Raising a lower bound with cutting planes, one fixed square at a time: two N–H σ bonds and one lone pair of hydroxylamine with its N–H3 and N–H4 bonds stretched to 1.20 Å

Hydroxylamine (H₃NO, SMILES NO), with its N–H3 and N–H4 bonds stretched from 1.02 to 1.20 Å. We keep 6 electrons in 6 localized RHF/cc-pVDZ orbitals, and freeze the other 12. Filled in the mean field: 1 = σ(N–H3), 2 = σ(N–H4), 3 = sp(N). Empty: 4 = σ*(N–H3), 5 = σ*(N–H4), 6 = outer sp(N). Outer orbitals lie beyond the valence shells.

Let a_p and b_p remove an up and a down electron from orbital p, and E_pq = a_p†a_q + b_p†b_q. Then H = Σ h_pq E_pq + ½ Σ (pq|rs) (E_pq E_rs − δ_qr E_ps) is defined by these rounded integrals, with h_pq = h_qp and (pq|rs) = (qp|rs) = (rs|pq). Any others are set to zero. That can drop small repulsion integrals, apart from their mean field, which we add to h. With that and the rounding, this H is only a model of the active space. Energies are in millihartree.
h11 = −3269, h22 = −3269, h33 = −3293, h44 = −2456, h55 = −2456, h66 = −1893, h12 = −200, h13 = −210, h14 = −543, h16 = −19, h23 = −210, h25 = −543, h26 = −19, h34 = −11, h35 = −11, h36 = 595, h45 = 20, h46 = −63, h56 = −63
(11|11) = 707, (11|22) = 450, (11|33) = 501, (11|44) = 633, (11|55) = 425, (11|66) = 448, (22|22) = 707, (22|33) = 501, (22|44) = 425, (22|55) = 633, (22|66) = 448, (33|33) = 779, (33|44) = 486, (33|55) = 486, (33|66) = 637, (44|44) = 626, (44|55) = 404, (44|66) = 436, (55|55) = 626, (55|66) = 436, (66|66) = 565
(12|12) = 23, (13|13) = 31, (14|14) = 172, (15|15) = 20, (23|23) = 31, (24|24) = 20, (25|25) = 172, (34|34) = 34, (35|35) = 34, (36|36) = 145, (45|45) = 18, (46|46) = 18, (56|56) = 18
(11|12) = 29, (11|13) = 30, (11|14) = 53, (11|16) = 19, (11|24) = 30, (11|25) = 118, (11|34) = 38, (11|35) = −25, (11|36) = −99, (11|46) = 16, (11|56) = 21, (22|12) = 29, (22|14) = 118, (22|15) = 30, (22|23) = 30, (22|25) = 53, (22|26) = 19, (22|34) = −25, (22|35) = 38, (22|36) = −99, (22|46) = 21, (22|56) = 16, (33|13) = 29, (33|14) = 149, (33|15) = −22, (33|23) = 29, (33|24) = −22, (33|25) = 149, (33|36) = −197, (33|45) = −39, (44|12) = 16, (44|13) = 18, (44|14) = 15, (44|24) = 22, (44|25) = 114, (44|34) = 29, (44|35) = −16, (44|36) = −104, (44|46) = 19, (44|56) = 17, (55|12) = 16, (55|14) = 114, (55|15) = 22, (55|23) = 18, (55|25) = 15, (55|34) = −16, (55|35) = 29, (55|36) = −104, (55|46) = 17, (55|56) = 19, (66|13) = 18, (66|14) = 115, (66|23) = 18, (66|25) = 115, (66|36) = −142, (66|45) = −26
(12|14) = 15, (12|15) = 17, (12|24) = 17, (12|25) = 15, (12|45) = 15, (13|14) = 15, (13|34) = 26, (13|46) = −15, (14|25) = 60, (14|36) = −73, (15|45) = 16, (23|25) = 15, (23|35) = 26, (23|56) = −15, (24|45) = 16, (25|36) = −73, (34|35) = −16, (36|45) = 17

E₀ is the lowest energy of this finite-basis H for 6 electrons with total spin 0. ⟨H⟩ is linear in the moments γ_pq = ⟨E_pq⟩ and Γ(pq|rs) = ⟨E_pq E_rs⟩ − δ_qr γ_ps, the spin-free one- and two-electron reduced density matrices (RDMs). As H is real, we can take the state to be real, with γ_pq = γ_qp and Γ(pq|rs) = Γ(rs|pq) = Γ(qp|sr). Minimizing ⟨H⟩ over all values of the moments that meet a chosen set of necessary conditions is a semidefinite program, and gives a lower bound (the variational 2-RDM method, or bootstrap).

Our operators are the excitations E_pq, the triplet excitations M_pq = √6 b_p†a_q, the singlet pairs S_pq = b_q a_p + b_p a_q, the triplet pairs T_pq = √6 a_q a_p, the hole pairs S† and T†, and c_p = √2 a_p and c†. The square roots only clear fractions. Averaging a state over all directions of its spin leaves γ and Γ unchanged, so we always do so, for trial states too. Then γ and Γ determine the averages of our operators' products, through ⟨a_p†a_q⟩ = γ_pq/2, ⟨a_p†b_r†b_s a_q⟩ = [2Γ(pq|rs) + Γ(ps|rq)]/6 and ⟨a_p†a_r†a_s a_q⟩ = [Γ(pq|rs) − Γ(ps|rq)]/6, and the same with a and b exchanged.

The N-representability conditions that we impose are:
- Sum rules, two for the number of electrons and one for the total spin: Σ γ_pp = 6, Σ_r Γ(pq|rr) = 5γ_pq and Σ_r Γ(pr|rq) = −γ_pq.
- The square O†O has ⟨O†O⟩ ≥ 0 for every real combination O of the operators in a chosen basis, so that their moment matrix ⟨A†B⟩ is positive semidefinite. It has a block for each type of operator, and the constant 1 counts as type E. Complete blocks give the P (S, T), Q (S†, T†) and G (E, M) conditions.

For a cubic operator O, the three-body terms cancel in the anticommutator {O†, O} = O†O + OO†, which we take as its square. So ⟨{O†, O}⟩ ≥ 0 is one more condition on the same moments (Erdahl). Cubic operators in the basis get blocks of their own, with entries ⟨{A†, B}⟩. The blocks Ec and Ma hold the products E_pq c_r (spin 1/2) and M_pq a_r (spin 3/2), and if complete they give the T2 condition. Sc and Ta hold S_pq c_r (spin 1/2) and T_pq a_r (spin 3/2), and give T1. Not all are independent, as S_pq c_r + S_qr c_p + S_rp c_q = 0.

This H is small enough to diagonalize, so we do that first. To make a trial state, we take the main kets of the exact lowest state, and optimize and round their amplitudes. This trial state, which we don't normalize, gives an upper bound. In its kets, pq creates the singlet pair a_p†b_q† + a_q†b_p†, and pp creates a_p†b_p†.
ψ = 1000|11 22 33⟩ − 118|11 33 55⟩ − 118|22 33 44⟩ − 58|11 22 66⟩ + 26|11 25 36⟩ + 26|14 22 36⟩ − 24|14 25 33⟩ − 23|11 22 44⟩ − 23|11 22 55⟩ + 16|33 44 55⟩ − 15|11 23 55⟩ − 15|13 22 44⟩ + 13|11 22 45⟩ − 9|11 33 44⟩ + 9|11 55 66⟩ − 9|12 33 44⟩ − 9|12 33 55⟩ − 9|22 33 55⟩ + 9|22 44 66⟩ + 5|11 22 34⟩ + 5|11 22 35⟩ − 5|11 25 33⟩ − 5|14 22 33⟩ − 5|14 36 55⟩ − 5|25 36 44⟩ − 4|11 24 33⟩ − 4|15 22 33⟩ − 3|11 23 66⟩ + 3|11 44 55⟩ − 3|13 22 66⟩ + 3|14 25 66⟩ + 3|22 44 55⟩ − 2|11 22 46⟩ − 2|11 22 56⟩ − 2|11 23 44⟩ − 2|11 23 56⟩ − 2|11 24 35⟩ − 2|11 33 56⟩ + 2|12 33 45⟩ − 2|13 22 46⟩ − 2|13 22 55⟩ + 2|13 44 55⟩ − 2|14 26 33⟩ − 2|15 22 34⟩ − 2|16 25 33⟩ − 2|22 33 46⟩ + 2|23 44 55⟩ − 2|44 55 66⟩ + |11 22 36⟩ − |11 24 36⟩ + |11 24 66⟩ − |11 25 66⟩ − |11 33 45⟩ − |14 22 66⟩ − |15 22 36⟩ + |15 22 66⟩ + |15 33 44⟩ − |22 33 45⟩ + |24 33 55⟩
Its energy is U ≈ −11904.127, and its correlation energy, counted from its first ket, is 73. The orbitals hold 1.97, 1.97, 1.98, 0.04, 0.04 and 0.01 electrons, each rounded separately. By the gap we mean U minus the lower bound, and by a gain or loss a rise or fall of the lower bound. We also use E₀ to judge our progress and decide when to stop.

We start with every linear and quadratic operator in the basis. The bound is then −11907.94.

Instead of enlarging the basis, we now add cutting planes: single conditions ⟨{O†, O}⟩ ≥ 0, in which O has up to 4 terms with fixed coefficients. The most violated cut on a few operators is the lowest eigenvector of their moment matrix at the minimizer. We also try 1 − θ times that matrix plus θ times the trial state's, which favours an O that nearly annihilates ψ. The eigenvectors are scaled and rounded to integers.

If the square averages to −v at the minimizer and to s in ψ, then moving the minimizer a fraction v/(v + s) of the way to ψ satisfies the cut. So its gain has the ceiling gap × v/(v + s). At each step we search the cubic operators for small sets that give a violated cut, and shortlist up to ten by cheap estimates that use ψ. We make their cuts for θ = 0, 0.5, 0.8 and 0.95, and discard any that the minimizer satisfies. We try the rest by solving again, and keep the best. Those that we show or work through are picked afterwards: the winner, and a random sample that favours cuts from the same set. Choices are made before rounding, and ties or very near ties are broken arbitrarily. Gains, losses and computed bounds follow from the rounded gaps, so a very small gain or loss shows as zero. Moments, matrix entries, weights and other diagnostics are each rounded from unrounded values, so they can disagree in the last digits, or show as zero when small. Numbers are computed in floating point unless they are called proved. Proved bounds are rounded outwards, and the windows between them come from the printed numbers, as do percentages. By the minimizer we mean the optimal moments, taken near their analytic centre if they aren't unique.

The dual solution is a certificate: it writes ⟨H⟩ as the bound plus nonnegative terms, such as weighted squares. A term's slack is its value in ψ, so the slacks add up to the gap and show where the bound, or ψ, falls short. In a tight certificate, an operator's square can therefore have a large weight only if the operator nearly annihilates ψ. A certificate's split into squares isn't unique, so squares that we quote in different places can come from different splits.

Step 1. The gap is 3.81. We try 18 cuts, and show 4.
Slack in each block or other part of the certificate, leaving out any that rounds to zero: E 1.94, M 0.64, S 0.38, S† 0.62, T 0.03, T† 0.20.
The minimizer has γ44 = 0.0383 (0.0358 in ψ). For A = S36c4, B = S44c1, C = S25c4 and D = S66c1,
⟨{A†, A}⟩ = 4 − 2γ33 − 2γ44 − 2γ66 + Γ(33|44) + 2Γ(33|66) + 2Γ(36|63) + Γ(44|66) = 0.0217
⟨{A†, B}⟩ = −2Γ(13|46) − 2Γ(16|43) = −0.0096, ⟨{B†, B}⟩ = 8 − 4γ11 − 8γ44 + 4Γ(11|44) + 4Γ(44|44) = 0.008
⟨{A†, C}⟩ = 2Γ(23|56) + 2Γ(26|53) = 0.0096, ⟨{B†, C}⟩ = −2Γ(12|45) − 2Γ(15|42) = 0.0123, ⟨{C†, C}⟩ = 4 − 2γ22 − 2γ44 − 2γ55 + Γ(22|44) + 2Γ(22|55) + 2Γ(25|52) + Γ(44|55) = 0.022
⟨{A†, D}⟩ = 2Γ(14|63) = −0.053, ⟨{B†, D}⟩ = 4Γ(46|46) = 0.004, ⟨{C†, D}⟩ = 0, ⟨{D†, D}⟩ = 8 − 4γ11 − 8γ66 + 4Γ(11|66) + 4Γ(66|66) = 0.147
In ψ, these entries are 0.027; −0.0051, 0.0087; 0.005, 0.0033, 0.022; −0.0483, 0.011, 0, 0.15.
θ | O | ⟨{O†, O}⟩ | in ψ | ceiling | gain
0 | 3A + 3B − 2C + D | −0.23 | 0.14 | 2.37 | 0.13
0.95 | 5B + 4A − 2C + D | −0.39 | 0.26 | 2.29 | 0.11
0.5 | 5 M42a5 + M52a4 | −0.24 | 0.17 | 2.23 | 0.08
0.8 | 6 S44c1 − S55c1 | −0.21 | 0.28 | 1.63 | 0.07
We keep the square of 3 S36c4 + 3 S44c1 − 2 S25c4 + S66c1. Since S66c1 takes an electron from the nearly empty outer sp(N), and its adjoint puts an electron into the nearly full σ(N–H3), both nearly annihilate ψ, and its square averages to only 0.15 there.

Step 2. The gap is 3.68. We try 17 cuts, and show 7.
The minimizer has Γ(45|45) = 0.014 (0.006 in ψ; coefficient 18 in ⟨H⟩, counting every term with this moment) and γ55 = 0.0385 (0.0358 in ψ). For A = S55c2, B = S14c5 and C = S44c2,
⟨{A†, A}⟩ = 8 − 4γ22 − 8γ55 + 4Γ(22|55) + 4Γ(55|55) = 0.0077
⟨{A†, B}⟩ = −2Γ(12|45) − 2Γ(15|42) = 0.0055, ⟨{B†, B}⟩ = 4 − 2γ11 − 2γ44 − 2γ55 + 2Γ(11|44) + Γ(11|55) + 2Γ(14|41) + Γ(44|55) = 0.022
⟨{A†, C}⟩ = 4Γ(45|45) = 0.057, ⟨{B†, C}⟩ = 2Γ(14|52) = 0.062, ⟨{C†, C}⟩ = 8 − 4γ22 − 8γ44 + 4Γ(22|44) + 4Γ(44|44) = 0.227
In ψ, these entries are 0.009; 0.0033, 0.022; 0.0225, 0.058, 0.237.
θ | O | ⟨{O†, O}⟩ | in ψ | ceiling | gain
0 | 5A + 3B − 2C | −0.42 | 0.32 | 2.09 | 0.11
0.5 | 3A + 2B − C | −0.14 | 0.079 | 2.35 | 0.09
0.95 | 4A + 3B − C | −0.15 | 0.13 | 1.97 | 0.03
0.95 | 4 M51a4 + 2 M11a2 + M41a5 | −0.19 | 0.088 | 2.52 | 0.06
0 | 3 M51a4 + M41a5 + M42a4 | −0.13 | 0.081 | 2.27 | 0.11
0.8 | 6 M51a4 + M41a5 | −0.27 | 0.21 | 2.07 | 0.04
0 | 5 M42a5 + 3 M51a5 + 2 M52a4 | −0.43 | 0.25 | 2.33 | 0.11
We keep the square of 5 M42a5 + 3 M51a5 + 2 M52a4. Since M42a5 takes an electron from the nearly empty σ*(N–H4), and its adjoint puts an electron into the nearly full σ(N–H4), both nearly annihilate ψ, and its square averages to only 0.0066 there.

Step 3. The gap is 3.57. We try 24 cuts, and show 9.
Terms with most slack, taking at most one from each block: the square of E36 − 0.83 E14 − 0.81 E25 − 1.09 + … with weight 207 has 0.5; the square of S33† + 0.45 S22† + 0.42 S11† + 0.2 S25† + … with weight 96 has 0.25; the square of M33 + 0.67 M66 − 0.41 M25 − 0.28 M14 + … with weight 50 has 0.19.
The minimizer has Γ(15|42) = −0.0030 (−0.0007 in ψ; coefficient 0 in ⟨H⟩). For A = M12a5 and B = M54a5,
⟨{A†, A}⟩ = 3γ11 − 2Γ(11|22) − 2Γ(11|55) − Γ(12|21) − Γ(15|51) + Γ(22|55) − Γ(25|52) = −0.0028
⟨{A†, B}⟩ = −Γ(12|45) − 2Γ(15|42) = 0.009, ⟨{B†, B}⟩ = 3γ55 − Γ(44|55) − 2Γ(45|54) − 3Γ(55|55) = 0.016
In ψ, these entries are 0.0013; 0.0024, 0.016.
θ | O | ⟨{O†, O}⟩ | in ψ | ceiling | gain
0 | 2A − B | −0.031 | 0.012 | 2.57 | 0.08
0.5 | 3A − B | −0.063 | 0.013 | 3.0 | 0.09
0.8 | 4A − B | −0.10 | 0.018 | 3.0 | 0.08
0.95 | 5A − B | −0.14 | 0.025 | 3.0 | 0.07
0.5 | 6 M12a5 + M21a5 | −0.33 | 0.073 | 2.92 | 0.10
0 | 3 M12a5 − M22a4 | −0.058 | 0.016 | 2.80 | 0.07
0.5 | 40 M12a5 + M51a2 | −8.6 | 3.7 | 2.50 | 0.04
0.5 | 6 T25a6 − 2 T12a6 − 2 T14a6 + T13a5 | −0.17 | 0.13 | 2.02 | 0.05
0 | 3 T13a4 − 2 T23a5 − 2 T34a5 + T24a6 | −0.078 | 0.10 | 1.56 | 0.05
We keep the square of 6 M12a5 + M21a5.

Step 4. The gap is 3.47. We try 13 cuts, and show 7.
The minimizer has γ44 = 0.0383 (0.0358 in ψ) and Γ(11|44) = 0.0088 (0.0099 in ψ). For A = S11c4, B = S25c1 and C = S33c4,
⟨{A†, A}⟩ = 8 − 8γ11 − 4γ44 + 4Γ(11|11) + 4Γ(11|44) = 0.0049
⟨{A†, B}⟩ = −2Γ(12|45) − 2Γ(15|42) = 0.0129, ⟨{B†, B}⟩ = 4 − 2γ11 − 2γ22 − 2γ55 + Γ(11|22) + Γ(11|55) + 2Γ(22|55) + 2Γ(25|52) = 0.023
⟨{A†, C}⟩ = 4Γ(13|13) = 0.028, ⟨{B†, C}⟩ = 0, ⟨{C†, C}⟩ = 8 − 8γ33 − 4γ44 + 4Γ(33|33) + 4Γ(33|44) = 0.15
In ψ, these entries are 0.0072; 0.0033, 0.0256; 0.0226, 0, 0.153.
θ | O | ⟨{O†, O}⟩ | in ψ | ceiling | gain
0 | 5A − 2B − C | −0.17 | 0.14 | 1.90 | 0.04
0.8 | 6A − B − C | −0.14 | 0.13 | 1.80 | 0.03
0.8 | 3 M21a4 − 3 M41a4 + M31a4 + M44a5 | −0.093 | 0.026 | 2.71 | 0.04
0.5 | 4 S11c4 − S25c1 − S33c4 − S36c1 | −0.12 | 0.064 | 2.26 | 0.05
0.5 | 3 S14c3 + 3 S25c3 + S11c6 + S22c6 | −0.12 | 0.10 | 1.89 | 0.04
0.5 | 3 S14c3 + S11c6 + S25c3 | −0.041 | 0.066 | 1.33 | 0.03
0.95 | 4 S14c6 + 4 S25c6 + S44c3 + S55c3 | −0.19 | 0.19 | 1.74 | 0.03
We keep the square of 4 S11c4 − S25c1 − S33c4 − S36c1.

Step 5. The gap is 3.42. We try 12 cuts, and show 6.
The minimizer has γ55 = 0.0389 (0.0358 in ψ) and γ44 = 0.0385 (0.0358 in ψ). For A = T13a4, B = T23a5 and C = T34a5,
⟨{A†, A}⟩ = 6 − 3γ11 − 3γ33 − 3γ44 + Γ(11|33) + Γ(11|44) − Γ(13|31) − Γ(14|41) + Γ(33|44) − Γ(34|43) = 0.00152
⟨{A†, B}⟩ = Γ(12|45) − Γ(15|42) = 0.0001, ⟨{B†, B}⟩ = 6 − 3γ22 − 3γ33 − 3γ55 + Γ(22|33) + Γ(22|55) − Γ(23|32) − Γ(25|52) + Γ(33|55) − Γ(35|53) = 0.0017
⟨{A†, C}⟩ = −3γ15 − Γ(13|35) − Γ(14|45) + Γ(15|33) + Γ(15|44) = 0.00757, ⟨{B†, C}⟩ = 3γ24 + Γ(23|34) − Γ(24|33) − Γ(24|55) + Γ(25|54) = −0.00747, ⟨{C†, C}⟩ = 6 − 3γ33 − 3γ44 − 3γ55 + Γ(33|44) + Γ(33|55) − Γ(34|43) − Γ(35|53) + Γ(44|55) − Γ(45|54) = 0.0343
In ψ, these entries are 0.0011; −0.00017, 0.0011; −0.0002, 0.0002, 0.034.
θ | O | ⟨{O†, O}⟩ | in ψ | ceiling | gain
0 | 5A − 5B − 2C | −0.088 | 0.21 | 1.01 | 0.02
0.5 | 4A − 3B − C | −0.034 | 0.068 | 1.14 | 0.02
0 | M43a6 + M53a6 | −0.0042 | 0.0039 | 1.77 | 0.01
0.5 | 4 T14a6 − 4 T25a6 + 2 T12a6 − T13a5 | −0.12 | 0.12 | 1.71 | 0.06
0.5 | 4 T25a6 − 3 T14a6 − T12a6 | −0.034 | 0.068 | 1.14 | 0.02
0.5 | 4 T13a4 − 4 T23a5 − 2 T34a5 + T24a6 | −0.12 | 0.12 | 1.71 | 0.06
We keep the square of 4 T14a6 − 4 T25a6 + 2 T12a6 − T13a5.

Step 6. The gap is 3.36. We try 19 cuts, and show 8.
The minimizer has Γ(22|34) = 0.028 (0.019 in ψ; coefficient −50 in ⟨H⟩) and Γ(44|55) = 0.014 (0.004 in ψ). For A = M42a5, B = M52a5, C = M32a5 and D = M52a4,
⟨{A†, A}⟩ = 3γ44 − 2Γ(22|44) + Γ(22|55) − Γ(24|42) − Γ(25|52) − 2Γ(44|55) − Γ(45|54) = 0.0060
⟨{A†, B}⟩ = 3γ45 − 2Γ(22|45) − Γ(24|52) − 3Γ(45|55) = 0.00377, ⟨{B†, B}⟩ = 3γ55 − Γ(22|55) − 2Γ(25|52) − 3Γ(55|55) = 0.0028
⟨{A†, C}⟩ = 3γ34 − 2Γ(22|34) − Γ(23|42) − 2Γ(34|55) − Γ(35|54) = −0.0027, ⟨{B†, C}⟩ = 3γ35 − 2Γ(22|35) − Γ(23|52) − 3Γ(35|55) = 0.0043, ⟨{C†, C}⟩ = 3γ33 − 2Γ(22|33) + Γ(22|55) − Γ(23|32) − Γ(25|52) − 2Γ(33|55) − Γ(35|53) = 0.007
⟨{A†, D}⟩ = −3Γ(45|45) = −0.030, ⟨{B†, D}⟩ = Γ(22|45) − Γ(24|52) − 3Γ(45|55) = 0.001, ⟨{C†, D}⟩ = −3Γ(35|45) = 0.001, ⟨{D†, D}⟩ = 3γ55 + Γ(22|44) − 2Γ(22|55) − Γ(24|42) − Γ(25|52) − 2Γ(44|55) − Γ(45|54) = 0.17
In ψ, these entries are 0.0066; 0.0019, 0.0015; −0.0005, 0.00075, 0.0053; −0.017, −0.0018, 0.001, 0.18.
θ | O | ⟨{O†, O}⟩ | in ψ | ceiling | gain
0 | 5A − 5B + 3C + D | −0.25 | 0.15 | 2.10 | 0.04
0.5 | 7B − 6A − 3C − D | −0.38 | 0.16 | 2.36 | 0.04
0.8 | 14B − 8A − 5C − D | −0.88 | 0.25 | 2.62 | 0.03
0.95 | 20B − 9A − 5C − D | −1.1 | 0.34 | 2.57 | 0.02
0.5 | 2 M52a5 − M32a5 − M42a5 | −0.013 | 0.0063 | 2.26 | 0.02
0 | 5 M42a5 − 4 M52a5 + M52a4 | −0.093 | 0.14 | 1.34 | 0.01
0 | 6 T13a4 − 5 T12a4 − 2 T23a4 − T13a5 | −0.19 | 0.12 | 2.06 | 0.01
0.8 | 11 T25a6 + 5 T35a6 + 2 T15a6 + T24a6 | −0.33 | 0.11 | 2.52 | 0.01
We keep the square of 5 M42a5 − 5 M52a5 + 3 M32a5 + M52a4.

Step 7. The gap is 3.32. We try 18 cuts, and show 7.
The minimizer has Γ(44|55) = 0.014 (0.004 in ψ) and Γ(44|44) = 0.0329 (0.0300 in ψ). For A = M41a4, B = M51a4, C = M44a5 and D = M64a6,
⟨{A†, A}⟩ = 3γ44 − Γ(11|44) − 2Γ(14|41) − 3Γ(44|44) = 0.00208
⟨{A†, B}⟩ = 3γ45 − 2Γ(11|45) − Γ(14|51) − 3Γ(44|45) = 0.00469, ⟨{B†, B}⟩ = 3γ55 + Γ(11|44) − 2Γ(11|55) − Γ(14|41) − Γ(15|51) − 2Γ(44|55) − Γ(45|54) = 0.00387
⟨{A†, C}⟩ = 2Γ(14|45) + Γ(15|44) = 0.0015, ⟨{B†, C}⟩ = 3Γ(15|45) = −0.0025, ⟨{C†, C}⟩ = 3γ44 − 3Γ(44|44) − Γ(44|55) − 2Γ(45|54) = 0.0115
⟨{A†, D}⟩ = Γ(14|66) + 2Γ(16|64) = 0.0048, ⟨{B†, D}⟩ = Γ(15|66) + 2Γ(16|65) = 0.0001, ⟨{C†, D}⟩ = −Γ(45|66) − 2Γ(46|65) = −0.0027, ⟨{D†, D}⟩ = 3γ66 − Γ(44|66) − 2Γ(46|64) − 3Γ(66|66) = 0.017
In ψ, these entries are 0.00147; 0.00189, 0.0066; 0.0008, 0.00016, 0.016; 0, 0, 0.000, 0.017.
θ | O | ⟨{O†, O}⟩ | in ψ | ceiling | gain
0 | 3A − 2B − C − D | −0.046 | 0.046 | 1.66 | 0.02
0.5 | 5A − 3B − C − D | −0.11 | 0.065 | 2.09 | 0.02
0.8 | 9A − 4B − C − D | −0.22 | 0.11 | 2.21 | 0.02
0.95 | 3A − B | −0.0056 | 0.0085 | 1.32 | 0.00
0.8 | 2 M41a4 − M51a4 | −0.0066 | 0.0049 | 1.91 | 0.01
0.8 | 4 M51a4 + 2 M42a4 + M41a5 | −0.034 | 0.085 | 0.95 | 0.00
0.5 | 8 T13a4 − 6 T12a4 − 2 T23a4 − T13a5 | −0.30 | 0.13 | 2.32 | 0.01
We keep the square of 5 M41a4 − 3 M51a4 − M44a5 − M64a6.

Step 8. The gap is 3.30. We try 18 cuts, and show 8.
The minimizer has γ23 = 0.0055 (0.0049 in ψ; coefficient −420 in ⟨H⟩). For A = M33a6, B = M23a6 and C = M21a6,
⟨{A†, A}⟩ = 3γ33 − 3Γ(33|33) − Γ(33|66) − 2Γ(36|63) = 0.00127
⟨{A†, B}⟩ = 3γ23 − 3Γ(23|33) − 2Γ(23|66) − Γ(26|63) = 0.0045, ⟨{B†, B}⟩ = 3γ22 − 2Γ(22|33) − 2Γ(22|66) − Γ(23|32) − Γ(26|62) + Γ(33|66) − Γ(36|63) = 0.0079
⟨{A†, C}⟩ = −Γ(12|33) − 2Γ(13|32) = 0.0023, ⟨{B†, C}⟩ = −Γ(12|23) − 2Γ(13|22) + Γ(13|66) − Γ(16|63) = −0.0162, ⟨{C†, C}⟩ = 3γ22 − 2Γ(11|22) + Γ(11|66) − Γ(12|21) − Γ(16|61) − 2Γ(22|66) − Γ(26|62) = 0.09
In ψ, these entries are 0.00325; 0.0024, 0.0099; −0.0004, −0.0132, 0.095.
θ | O | ⟨{O†, O}⟩ | in ψ | ceiling | gain
0 | 6A − 4B − C | −0.11 | 0.15 | 1.40 | 0.02
0.5 | 7A − 4B − C | −0.14 | 0.18 | 1.44 | 0.02
0.8 | 10A − 5B − C | −0.24 | 0.30 | 1.47 | 0.02
0.95 | 11A − 5B − C | −0.27 | 0.35 | 1.44 | 0.02
0.95 | 12 M33a6 − 5 M23a6 − 4 M13a6 − M21a6 | −0.57 | 0.32 | 2.11 | 0.04
0.5 | 3 M33a6 − M13a6 − M23a6 | −0.027 | 0.019 | 1.94 | 0.03
0.8 | 12 T23a5 + 5 T12a5 − 2 T13a5 − T23a4 | −0.41 | 0.12 | 2.55 | 0.01
0 | 6 T14a6 + 5 T34a6 + 2 T24a6 + T15a6 | −0.21 | 0.12 | 2.10 | 0.02
We keep the square of 12 M33a6 − 5 M23a6 − 4 M13a6 − M21a6.

With 8 cuts, the bound is −11907.39 and the gap is 3.26. We stop here, because our limited search finds no candidate that gains much, though a wider one might. These are the cuts' weights in the final certificate, and what each is now worth:
step | gain when added | weight now | loss if removed now
1 | 0.13 | 0.77 | 0.12
2 | 0.11 | 0.48 | 0.06
3 | 0.10 | 0.53 | 0.09
4 | 0.05 | 0.50 | 0.02
5 | 0.06 | 0.93 | 0.06
6 | 0.04 | 0.41 | 0.07
7 | 0.02 | 0.39 | 0.03
8 | 0.04 | 0.11 | 0.04
Putting the cuts' terms into the basis instead (27 more operators), so that the solver can choose the coefficients, leaves a gap of 3.08.

For comparison, we can always take the most violated cut that we find, with θ = 0. To offset the factors √6, we divide the violations in blocks Ma and Ta by 1.5 before comparing them. That gives these cuts and gaps: 3 S36c4 + 3 S44c1 − 2 S25c4 + S66c1 → 3.68; 5 S55c2 + 3 S14c5 − 2 S44c2 → 3.57; 7 S11c4 − 3 S36c1 − 2 S33c4 − S22c4 → 3.48; 6 M42a5 + 3 M51a5 + 2 M52a4 → 3.43; 3 S14c3 − 2 S35c2 + S11c6 − S45c3 → 3.41; 4 S45c2 − 2 S44c1 + 2 S55c2 + S55c1 → 3.39; 4 M12a5 − 3 M11a2 − M41a5 − M54a5 → 3.37; 3 T14a6 − 3 T25a6 + 2 T12a6 + T23a4 → 3.33. After as many cuts, the search above had 3.26.

Completing every cubic block would leave a gap of 0.193.

The sum-of-squares certificate for the conditions that we chose, rounded to rational numbers and verified in exact arithmetic, proves E₀ ≥ −11907.39.

With the trial state, we have proved −11907.39 ≤ E₀ ≤ −11904.12, a window of 3.27, or 4.5% of ψ's correlation energy. Our earlier diagonalization gave E₀ ≈ −11904.21, so the lower bound is off by 3.18 and the upper by 0.09.